The equation of state of the two-orbital Kanamori model on the chain

Spin-½ electrons move on an infinite one-dimensional lattice. Each site i also has a second orbital, labelled i′. The bonds are j–(j+1). Each site has two bonds.

  H = Σ_bonds [−t T_ij − t′ T_i′j′] + Σ_sites [U d_i + U₂ d_i′ + U′ n_i n_i′ − J_H(2 S_i·S_i′ + (1/2) n_i n_i′ − P_ii′)],

with T_ij = Σ_σ (c†_iσ c_jσ + h.c.), n_i = n_i↑ + n_i↓, d_i = n_i↑ n_i↓, S_i the spin at i and P_ij = c†_i↑ c†_i↓ c_j↓ c_j↑ + h.c. Here t = 1, t′ = 0.5, U = 2, U₂ = 2, U′ = 1 and J_H = 0.5. Let e(n) be the ground-state energy per site at n electrons per site. What do bounds on it prove about the chemical potential, the charge gap at n = 3 and phase separation?

Bounds are rounded outwards (lower ones down, upper ones up), the lines' intercepts down and trial values Φ up; a tiny safety margin can shift even round values. Percentages come from the printed numbers.

Lower bounds come from Anderson's argument. In a symmetry-averaged state equivalent terms have equal means, so one cell of H − μ Σ (n_i + n_i′) has the same mean as any cluster operator h with the same total coefficient for each type of term. That mean is at least the lowest level of h over all particle numbers. The coefficients are optimized on the sites 0 1, and then on 0 1 2 3, there with T_ij and S_i·S_j allowed on further pairs, in 7 s a point. Upper bounds are from matrix-product states of bond dimension up to 56. The gap between the two is given relative to the energy that the upper bound gains over uncorrelated sites, filled at random so as to minimize just the on-site terms.

At n = 3, with sites numbered from 1 as listed, the coefficients on two sites, at μ = 3.79, round to
  h = −T_12 − 0.5 T_1′2′ + 0.5(P_11′ + P_22′)/2 − (S_1·S_1′ + S_2·S_2′)/2 + 2(d_1 + d_2)/2 + 2(d_1′ + d_2′)/2 + 0.75(n_1 n_1′ + n_2 n_2′)/2 − 3.79(n_1 + n_2)/2 − 3.79(n_1′ + n_2′)/2.
With 0, 1, 2, … electrons the lowest levels are about 0.00, −2.90, −5.36, −7.40, −9.06, −9.441, −9.444, −9.02, −8.16. The proved minimum gives e ≥ −9.4439 + 3.79 × 3 ≥ 1.926.

The table's other lower bounds, including all those on 4 sites, come from separate certificates that are not shown. Unless stated otherwise, what follows uses the better lower bound in each row. Each certificate holds at every density, as a line of slope μ below e(n).
n | lower bound, 2 sites | lower bound, 4 sites | upper bound | uncorrelated sites | gap | the better bound's line
1/2 | −1.001 | −0.909 | −0.809 | 0 | 12% | −0.233 − 1.352n
1 | −1.574 | −1.186 | −1.067 | 0 | 11% | −0.891 − 0.295n
3/2 | −1.717 | −1.118 | −0.955 | 0.250 | 14% | −1.963 + 0.563n
2 | −1.481 | −0.630 | −0.454 | 0.500 | 18% | −4.596 + 1.983n
7/3 | −0.471 | 0.168 | 0.336 | 1.500 | 14% | −6.025 + 2.654n
5/2 | 0.033 | 0.632 | 0.796 | 2.000 | 14% | −6.703 + 2.934n
3 | 1.926 | 2.314 | 2.433 | 3.500 | 11% | −9.053 + 3.789n
10/3 | 3.475 | 3.643 | 3.737 | 4.667 | 10% | −10.257 + 4.17n
7/2 | 4.249 | 4.341 | 4.441 | 5.250 | 12% | −12.256 + 4.742n
Exactly, e(0) = 0 and e(4) = 7.

Since e is convex, its slopes on either side of n lie between those of any chords to a lower and a higher density. The best chords give:
  n = 1/2: μ ≥ (−0.909 − 0)/0.5 ≥ −1.82 and μ ≤ (−1.067 + 0.909)/0.5 ≤ −0.31
  n = 1: μ ≥ (−1.186 + 0.809)/0.5 ≥ −0.76 and μ ≤ (−0.955 + 1.186)/0.5 ≤ 0.47
  n = 3/2: μ ≥ (−1.118 + 1.067)/0.5 ≥ −0.11 and μ ≤ (−0.454 + 1.118)/0.5 ≤ 1.33
  n = 2: μ ≥ (−0.630 + 0.955)/0.5 ≥ 0.65 and μ ≤ (0.796 + 0.630)/0.5 ≤ 2.86
  n = 7/3: μ ≥ (0.168 + 0.454)/(1/3) ≥ 1.86 and μ ≤ (2.433 − 0.168)/(2/3) ≤ 3.40
  n = 5/2: μ ≥ (0.632 + 0.454)/0.5 ≥ 2.17 and μ ≤ (2.433 − 0.632)/0.5 ≤ 3.61
  n = 3: μ ≥ (2.314 − 0.796)/0.5 ≥ 3.03 and μ ≤ (4.441 − 2.314)/0.5 ≤ 4.26
  n = 10/3: μ ≥ (3.643 − 2.433)/(1/3) ≥ 3.63 and μ ≤ (4.441 − 3.643)/(1/6) ≤ 4.79
  n = 7/2: μ ≥ (4.341 − 2.433)/0.5 ≥ 3.81 and μ ≤ (7 − 4.341)/0.5 ≤ 5.32
The charge gap at n = 3, the jump of the slope, is at most 4.26 − 3.03 = 1.23. Chords cannot show that it is positive.

If two densities coexist, e is linear between them. That rules out these pairs, and any that enclose them:
  0 and 1: mixed with weights 1/2 and 1/2, they have energy at least −0.593, but e(1/2) ≤ −0.809;
  1/2 and 3/2: mixed with weights 1/2 and 1/2, they have energy at least −1.014, but e(1) ≤ −1.067;
  1 and 2: mixed with weights 1/2 and 1/2, they have energy at least −0.908, but e(3/2) ≤ −0.955;
  3/2 and 7/3: mixed with weights 2/5 and 3/5, they have energy at least −0.347, but e(2) ≤ −0.454;
  2 and 3: mixed with weights 1/2 and 1/2, they have energy at least 0.842, but e(5/2) ≤ 0.796;
  5/2 and 10/3: mixed with weights 2/5 and 3/5, they have energy at least 2.438, but e(3) ≤ 2.433;
  10/3 and 4: mixed with weights 3/4 and 1/4, they have energy at least 4.482, but e(7/2) ≤ 4.441.

At a given μ the density minimizes e − μn. A line a + sn and a trial value Φ of e − μn then require a + (s − μ)n ≤ Φ.
  At μ = 0 the state with n = 1 reaches −1.067, so n ≥ (−1.067 + 0.233)/(−1.352) ≥ 0.61 and n ≤ (−1.067 + 1.963)/0.563 ≤ 1.60.
  At μ = 1 the state with n = 3/2 reaches −2.455, so n ≥ (−2.455 + 0.891)/(−0.295 − 1) ≥ 1.20 and n ≤ (−2.455 + 6.025)/(2.654 − 1) ≤ 2.16.
  At μ = 2.5 the state with n = 7/3 reaches −5.497, so n ≥ (−5.497 + 1.963)/(0.563 − 2.5) ≥ 1.82 and n ≤ (−5.497 + 9.053)/(3.789 − 2.5) ≤ 2.76.
  At μ = 3.5 the state with n = 3 reaches −8.067, so n ≥ (−8.067 + 6.025)/(2.654 − 3.5) ≥ 2.41 and n ≤ (−8.067 + 10.257)/(4.17 − 3.5) ≤ 3.27.